A particle in a polyiamond of 45 triangles

·· ·· ·· ·· ·· ·· ·· ·· ·· ▲A ·· ··
·· ·· ·· ▼B ▲C ▼D ▲E ▼F ▲G ▼H ▲I ··
·· ·· ▼J ▲K ▼L ▲M ▼N ▲O ▼P ▲Q ▼R ▲S
▲T ▼U ▲V ▼W ▲X ▼Y ▲Z ▼a ▲b ▼c ▲d ▼e
·· ·· ▼f ▲g ▼h ▲i ▼j ▲k ▼l ▲m ·· ··
·· ·· ·· ▼n ▲o ▼p ·· ▼q ▲r ▼s ·· ··

These equilateral triangles of side 1 are joined along their common edges. Bound the lowest eigenvalue λ₁ of the continuum −∇² with hard walls. How fast do the bounds converge?

Bounds are rounded outwards (lower ones down, upper ones up), and the tabulated levels μ are rounded down. Gaps and errors come from the printed numbers.

The area is 45√3/4, so Faber–Krahn gives λ₁ ≥ 0.9324. Along the three lattice directions, chord lengths ℓ are at most (6, 6, 5) in Z and a; (6, 5, 5) in O and Y; (5, 5, 5) in M and N. Each chord costs at least π²/ℓ², |∇ψ|² is 2/3 of the three squared derivatives' sum, and no triangle, listed or not, has a smaller Σ1/ℓ² than the first, so λ₁ ≥ (2π²/3)(1/36 + 1/36 + 1/25) ≥ 0.6287.

Crouzeix–Raviart functions are linear on each triangle and match only at edge midpoints. Their lowest level μ obeys μu = 16u − 4s, where s sums u over the other edges of an edge's two triangles. By Collatz–Wielandt, the largest s/u for any positive u on the 56 inner edges bounds μ from below:

edge | u | s | s/u ≤
AH | 14 | 31 + 18 = 49 | 3.500
BC | 19 | 26 + 45 = 71 | 3.737
CD | 26 | 19 + 45 + 32 = 96 | 3.693
CL | 45 | 19 + 26 + 52 + 70 = 167 | 3.712
DE | 32 | 26 + 33 + 60 = 119 | 3.719
EF | 33 | 32 + 60 + 31 = 123 | 3.728
EN | 60 | 32 + 33 + 79 + 80 = 224 | 3.734
FG | 31 | 33 + 31 + 52 = 116 | 3.742
GH | 31 | 14 + 31 + 52 + 18 = 115 | 3.710
GP | 52 | 31 + 31 + 74 + 58 = 194 | 3.731
HI | 18 | 14 + 31 + 21 = 66 | 3.667
IR | 21 | 18 + 40 + 19 = 77 | 3.667
JK | 28 | 52 + 50 = 102 | 3.643
KL | 52 | 45 + 28 + 50 + 70 = 193 | 3.712
KW | 50 | 28 + 52 + 42 + 64 = 186 | 3.720
LM | 70 | 45 + 52 + 79 + 86 = 262 | 3.743
MN | 79 | 60 + 70 + 86 + 80 = 296 | 3.747
MY | 86 | 70 + 79 + 82 + 91 = 322 | 3.745
NO | 80 | 60 + 79 + 74 + 87 = 300 | 3.750
OP | 74 | 52 + 80 + 87 + 58 = 277 | 3.744
Oa | 87 | 80 + 74 + 91 + 80 = 325 | 3.736
PQ | 58 | 52 + 74 + 40 + 51 = 217 | 3.742
QR | 40 | 21 + 58 + 51 + 19 = 149 | 3.725
Qc | 51 | 58 + 40 + 60 + 33 = 191 | 3.746
RS | 19 | 21 + 40 + 8 = 69 | 3.632
Se | 8 | 19 + 11 = 30 | 3.750
TU | 6 | 19 | 3.167
UV | 19 | 6 + 42 + 23 = 71 | 3.737
VW | 42 | 50 + 19 + 23 + 64 = 156 | 3.715
Vf | 23 | 19 + 42 + 24 = 85 | 3.696
WX | 64 | 50 + 42 + 82 + 66 = 240 | 3.750
XY | 82 | 86 + 64 + 66 + 91 = 307 | 3.744
Xh | 66 | 64 + 82 + 45 + 56 = 247 | 3.743
YZ | 91 | 86 + 82 + 91 + 82 = 341 | 3.748
Za | 91 | 87 + 91 + 82 + 80 = 340 | 3.737
Zj | 82 | 91 + 91 + 63 + 61 = 306 | 3.732
ab | 80 | 87 + 91 + 60 + 60 = 298 | 3.725
bc | 60 | 51 + 80 + 60 + 33 = 224 | 3.734
bl | 60 | 80 + 60 + 50 + 33 = 223 | 3.717
cd | 33 | 51 + 60 + 11 = 122 | 3.697
de | 11 | 8 + 33 = 41 | 3.728
fg | 24 | 23 + 45 + 21 = 89 | 3.709
gh | 45 | 66 + 24 + 21 + 56 = 167 | 3.712
gn | 21 | 24 + 45 + 9 = 78 | 3.715
hi | 56 | 66 + 45 + 63 + 35 = 209 | 3.733
ij | 63 | 82 + 56 + 35 + 61 = 234 | 3.715
ip | 35 | 56 + 63 + 12 = 131 | 3.743
jk | 61 | 82 + 63 + 50 + 33 = 228 | 3.738
kl | 50 | 60 + 61 + 33 + 33 = 187 | 3.740
kq | 33 | 61 + 50 + 11 = 122 | 3.697
lm | 33 | 60 + 50 + 11 = 121 | 3.667
ms | 11 | 33 + 6 = 39 | 3.546
no | 9 | 21 + 12 = 33 | 3.667
op | 12 | 35 + 9 = 44 | 3.667
qr | 11 | 33 + 6 = 39 | 3.546
rs | 6 | 11 + 11 = 22 | 3.667

So μ ≥ 16 − 4×15/4 = 1, from NO, Se and WX. Liu's bound 1/λ₁ ≤ 1/μ + (0.1893h)² allows for what such functions miss on triangles of side h. With h = 1 it gives λ₁ ≥ 0.9654. From above, take a continuous piecewise linear ψ with these values on the lattice with h = 1/2, where dots lie on the wall:

                                         ·
                                       ·   ·
             ·   ·   ·   ·   ·   ·   ·   2   ·
               ·   2   5   7   7   7   6   4   ·
         ·   ·   ·   8  12  13  13  11   8   4   ·
           ·   3   8  14  17  18  16  13   8   4   ·
     ·   ·   ·   8  14  18  20  19  15  10   6   2   ·
   ·   0   2   6  12  17  19  19  16  10   5   2   ·
 ·   ·   ·   4   9  13  16  16  14   9   ·   ·   ·
           ·   5   9  11  10  10   8   4   ·
             ·   4   6   5   ·   4   4   2   ·
               ·   2   2   ·   ·   2   1   ·
                 ·   ·   ·       ·   ·   ·

With Σψ² = 7344 and Σψψ′ = 20240 over neighbouring pairs, λ₁ ≤ 32(22032 − 20240)/(22032 + 20240) ≤ 1.357. On finer meshes, the same two methods give:

h | edges | μ | lower | upper | gap/upper | time
1/2 | 247 | 1.1721 | 1.1599 | 1.3446 | 14% | 10 ms
1/4 | 1034 | 1.215858 | 1.21255 | 1.28406 | 5.6% | 20 ms
1/8 | 4228 | 1.234168 | 1.23331 | 1.26213 | 2.3% | 60 ms
1/16 | 17096 | 1.241868 | 1.24165 | 1.25359 | 0.95% | 0.9 s (also bounding λ₂ to λ₅)

Given λ₂ ≥ 2.56 from the last mesh, Lehmann–Goerisch with 3493 quartic functions narrows this to 1.247564 ≤ λ₁ ≤ 1.247619.

Against λ₁ ≈ 1.24759, halving h divides the lower bound's error by 2.50, 2.45 and 2.40 in turn, and the upper bound's by 2.66, 2.51 and 2.42. The widest corners are 300°, where ψ grows as r^(3/5), so the factor should tend to 2^(6/5) = 2.30 rather than 4.